Ground state of a quantum tree with 13 Dirichlet ends

The wires are AB, AC, BE, CD, EF, EG, FI, GH, IJ, IK, IL, LM, MN, AO, BO, CO, FO, GO, HO, HO, KO, KO, LO, MO, NO, NO of length 1. On each, the Hamiltonian is −d²/dx². At an end marked O, ψ = 0. At the vertices A to N, ψ is continuous and its outgoing slopes add up to zero. Bound the lowest level λ₁.

Bounds are rounded outwards (lower ones down, upper ones up), and the tabulated energies are rounded up. Gaps come from the printed bounds.

The total length is 26, and cutting CD or IJ would isolate a part from O, so rearrangement onto an interval with one free end gives λ₁ ≥ π²/2704 ≥ 0.00365.

The torsion function w solves −w″ = 1. Its vertex values, named after the vertices, obey Σ(own − neighbour's)/ℓ = Σℓ/2, summed over a vertex's wires, of lengths ℓ:

6A − 2B − 2C = 3
−2A + 6B − 2E = 3
−2A + 6C − 2D = 3
−2C + 2D = 1
−2B + 6E − 2F − 2G = 3
−2E + 6F − 2I = 3
−2E + 6G − 2H = 3
−2G + 6H = 3
−F + 4I − J − K − L = 2
−2I + 2J = 1
−2I + 6K = 3
−2I + 6L − 2M = 3
−2L + 6M − 2N = 3
−2M + 6N = 3

So (A, B, C, D, E, F, G, H, I, J, K, L, M, N) = (516, 555, 552, 699, 708, 642, 486, 309, 777, 924, 406, 548, 426, 289)/294.

wire | ℓ | w, with x from the first end | maximum | ∫w | ∫w²
AB | 1 | 86/49 + 31x/49 − x²/2 | 1.955 at x = 31/49 | 40/21 | 3.631
AC | 1 | 86/49 + 61x/98 − x²/2 | 1.949 at x = 61/98 | 1.900 | 3.611
BE | 1 | 185/98 + 50x/49 − x²/2 | 118/49 at E | 2.231 | 5.003
CD | 1 | 92/49 + x − x²/2 | 2.378 at D | 2.211 | 4.910
EF | 1 | 118/49 + 27x/98 − x²/2 | 2.446 at x = 27/98 | 2.379 | 5.666
EG | 1 | 118/49 − 25x/98 − x²/2 | 118/49 at E | 2.114 | 4.518
FI | 1 | 107/49 + 47x/49 − x²/2 | 2.644 at x = 47/49 | 2.497 | 6.252
GH | 1 | 81/49 − 5x/49 − x²/2 | 81/49 at G | 1.435 | 2.092
IJ | 1 | 37/14 + x − x²/2 | 22/7 at J | 125/42 | 8.880
IK | 1 | 37/14 − 16x/21 − x²/2 | 37/14 at I | 44/21 | 4.524
IL | 1 | 37/14 − 41x/147 − x²/2 | 37/14 at I | 2.337 | 5.512
LM | 1 | 274/147 + 25x/294 − x²/2 | 1.868 at x = 25/294 | 1.740 | 3.043
MN | 1 | 71/49 + 5x/147 − x²/2 | 1.450 at x = 5/147 | 1.299 | 1.708
AO | 1 | 86/49 − 123x/98 − x²/2 | 86/49 at A | 0.961 | 1.181
BO | 1 | 185/98 − 68x/49 − x²/2 | 1.888 at B | 1.027 | 1.354
CO | 1 | 92/49 − 135x/98 − x²/2 | 92/49 at C | 1.022 | 1.340
FO | 1 | 107/49 − 165x/98 − x²/2 | 107/49 at F | 1.175 | 1.780
GO | 1 | 81/49 − 113x/98 − x²/2 | 81/49 at G | 0.910 | 1.057
HO | 1 | 103/98 − 27x/49 − x²/2 | 1.051 at H | 0.609 | 0.464
HO | 1 | 103/98 − 27x/49 − x²/2 | 1.051 at H | 0.609 | 0.464
KO | 1 | 29/21 − 37x/42 − x²/2 | 29/21 at K | 0.774 | 0.759
KO | 1 | 29/21 − 37x/42 − x²/2 | 29/21 at K | 0.774 | 0.759
LO | 1 | 274/147 − 401x/294 − x²/2 | 1.864 at L | 1.015 | 1.322
MO | 1 | 71/49 − 93x/98 − x²/2 | 71/49 at M | 0.808 | 0.829
NO | 1 | 289/294 − 71x/147 − x²/2 | 0.9830 at N | 0.575 | 0.412
NO | 1 | 289/294 − 71x/147 − x²/2 | 0.9830 at N | 0.575 | 0.412

For a positive function, the least value of −w″/w is a lower bound (Barta), so λ₁ ≥ 1/max w ≥ 0.3181. As a trial state, w gives λ₁ ≤ ∫w/∫w² ≈ 37.95/71.48, at most 0.5310.

Grounding one more vertex (ψ = 0 there) gives a lowest level of at most λ₂. The new torsion function peaks at 3.090 for A, 2.999 for B, 3.121 for C, 3.132 for D, 112/41 for E, 2.303 for F, 3.016 for G, 3.111 for H, 2.342 for I, 2.363 for J, 2.523 for K, 2.367 for L, 2.894 for M and 3.078 for N. With F grounded it has A = 374/233, B = 705/466, C = 420/233, D = 1073/466, E = 334/233, G = 300/233, H = 433/466, I = 27/16, J = 35/16, K = 17/16, L = 3/2, M = 21/16, N = 15/16 and peaks at D, so Barta gives λ₂ ≥ 0.434.

With more digits, the energy of w is 37.9524/71.4831 ≈ 0.53093, and its variance is 26/71.4831 − 0.53093² ≈ 0.0818. Temple's inequality needs λ₂ above that energy, so 0.434 is of no use with w. Each further step solves −v″ = w and replaces w by v. The table gives its energy and variance, and Temple's bound both with λ₂ ≥ 0.434 and with λ₂ ≥ 0.629, which an exact count of levels proves.

step | upper | variance | lower, with 0.434 | with 0.629 | smaller gap/upper | time so far
1 | 0.5310 | 0.0818 | no bound | no bound | – | <1 ms
2 | 0.5010 | 0.00363 | no bound | 0.4726 | 5.7% | 3 ms
3 | 0.4967 | 0.00069 | no bound | 0.4914 | 1.1% | 6 ms
4 | 0.4954 | 0.00023 | no bound | 0.4936 | 0.36% | 10 ms

With the bound on λ₂ at 1.27 times the last energy, this converges slowly. On a wire of length ℓ, a solution of energy k² is fixed by its end values, which allows an exact count. The number of levels below k² is Σ⌊kℓ/π⌋ plus the number of negative Gaussian pivots of the vertex matrix with diagonal Σ cot kℓ and off-diagonals −1/sin kℓ.

Here every kℓ is below π, so only the pivots count.

k | pivots, A to N | count
0.7028 | 3.54, 2.87, 2.71, 0.296, 2.51, 2.59, 2.24, 2.47, 3.59, 0.514, 2.01, 0.838, 0.686, 0.053 | 0
0.7029 | 3.54, 2.86, 2.71, 0.296, 2.51, 2.59, 2.24, 2.47, 3.59, 0.513, 2.01, 0.834, 0.673, −0.015 | 1

The count alone gives 0.49392 ≤ λ₁ ≤ 0.49407.